Rabi model: lowest level of a sector

A doublet (σz = ±1, σ₊ = σ₋† = |↑⟩⟨↓|) couples to an untruncated oscillator a. In units of a's quantum,
H = a†a + 0.5σz + 0.4(a + a†)(σ₊ + σ₋).
Enclose the lowest energy E among the states that H connects to |0,↑⟩ (no quanta).

Bounds, which may include a small safety margin, are rounded outwards (lower ones down, upper ones up). Gaps, misses and percentage errors come from the printed numbers.

aσ₋ annihilates |0,↑⟩, and a†σ₋ and a†σ₊ alternately generate |0,↑⟩, |1,↓⟩, |2,↑⟩, |3,↓⟩, |4,↑⟩, …. In this chain d(n) = ⟨n|H|n⟩ and β(n) = ⟨n−1|H|n⟩², counting sites from 0.
|2j,↑⟩: d(2j) = 2j + 0.5, β(2j) = 0.16(2j).
|2j+1,↓⟩: d(2j+1) = (2j+1) − 0.5 = 2j + 0.5, β(2j+1) = 0.16(2j+1).
Thus d = 0.5, 0.5, 2.5, 2.5, 4.5, 4.5, 6.5, 6.5, … and β = 0, 0.16, 0.32, 0.48, 0.64, 0.8, 0.96, 1.12, ….

For any weight q > 0, a link can lower the energy by at most qψ(n)² + (β/q)ψ(n−1)², by a completed square. So H ≥ diag R, with R(n) = d(n) − q(n) − β(n+1)/q(n+1) and q(0) = 0. The weights q(2j) = 2j and q(2j+1) = 0.32(2j+1) give
R(2j) = 2j + 0.5 − 2j − 0.5 = 0,
R(2j+1) = 2j + 0.5 − 0.32(2j+1) − 0.16 = 1.36j + 0.02.
So R = 0, 0.02, 0, 1.38, 0, … and E ≥ R(0) = 0.

Now keep sites 0 to 4 exact. For the tail, q(2j) = 0.64(2j) and q(2j+1) = 0.64(2j+1) give
R(2j) = 2j + 0.5 − 0.64(2j) − 0.25 = 0.72j + 0.25,
R(2j+1) = 2j + 0.5 − 0.64(2j+1) − 0.25 = 0.72j − 0.39.
Beyond site 4, R(n) ≥ R(5) = 1.05 ≥ x = 0.022, so there the pivots of H − x, eliminated inwards by p(n) = d(n) − x − β(n+1)/p(n+1), are at least q(n). From q(5) = 3.2, rounding down:
p(4): 4.478 − 0.8/3.2 → 4.228
p(3): 2.478 − 0.64/4.228 → 2.326
p(2): 2.478 − 0.48/2.326 → 2.271
p(1): 0.478 − 0.32/2.271 → 0.337
p(0): 0.478 − 0.16/0.337 → 0.003
All are positive, so E ≥ 0.022. The state ψ = (17, −20, 5, −1) has Σψ² = 715 and Σdψ² = 144.5 + 200 + 62.5 + 2.5 = 409.5, and the links subtract 2(340√0.16 + 100√0.32 + 5√0.48) ≥ 392.06, so ⟨H⟩ ≤ (409.5 − 392.06)/715 ≤ 0.025.

The coupling lowers the level by S = d(0) − E ≈ 0.477. Each row is a separate certificate, whose pivots keep more digits than the worked ones.
last site kept | lower (pivots) | upper (chain cut there) | gap/S | time
1 | −0.05 | 0.11 | 0.34 | 3 ms
2 | 0.0217 | 0.0301 | 0.018 | 3 ms
3 | 0.02303 | 0.02381 | 0.0016 | 3 ms
4 | 0.023360 | 0.023387 | 5.7e-5 | 3 ms
5 | 0.0233670 | 0.0233682 | 2.5e-6 | 2 ms
6 | 0.023367473 | 0.023367501 | 5.9e-8 | 2 ms

The bound 0 misses by 4.9% of S, of which 67% is ⟨R⟩ − R(0) and 33% the dropped squares. Uncertified, ⟨a†a⟩ ≈ 0.644 and ⟨σz⟩ ≈ −0.135.

Site 0 has the same d as a neighbour, so nondegenerate perturbation theory about it doesn't exist. Without the even links (rotating-wave approximation) the lowest level is in the pair |0,↑⟩, |1,↓⟩, at 0.5 − √(0² + 0.16) ≈ 0.1000, which is too high by 16% of S.

With the couplings scaled by λ, new round weights, and the miss and S taken from each row's upper bound:
λ | bound from the least R | E | its miss/S
0.25 | 0.39000 | [0.39510, 0.39511] | 4.9%
0.5 | 0.2600 | [0.2806, 0.2807] | 9.4%
1.5 | −0.3600 | [−0.2740, −0.2739] | 11%
2 | −0.765 | [−0.617, −0.616] | 13%
3 | −1.690 | [−1.465, −1.464] | 12%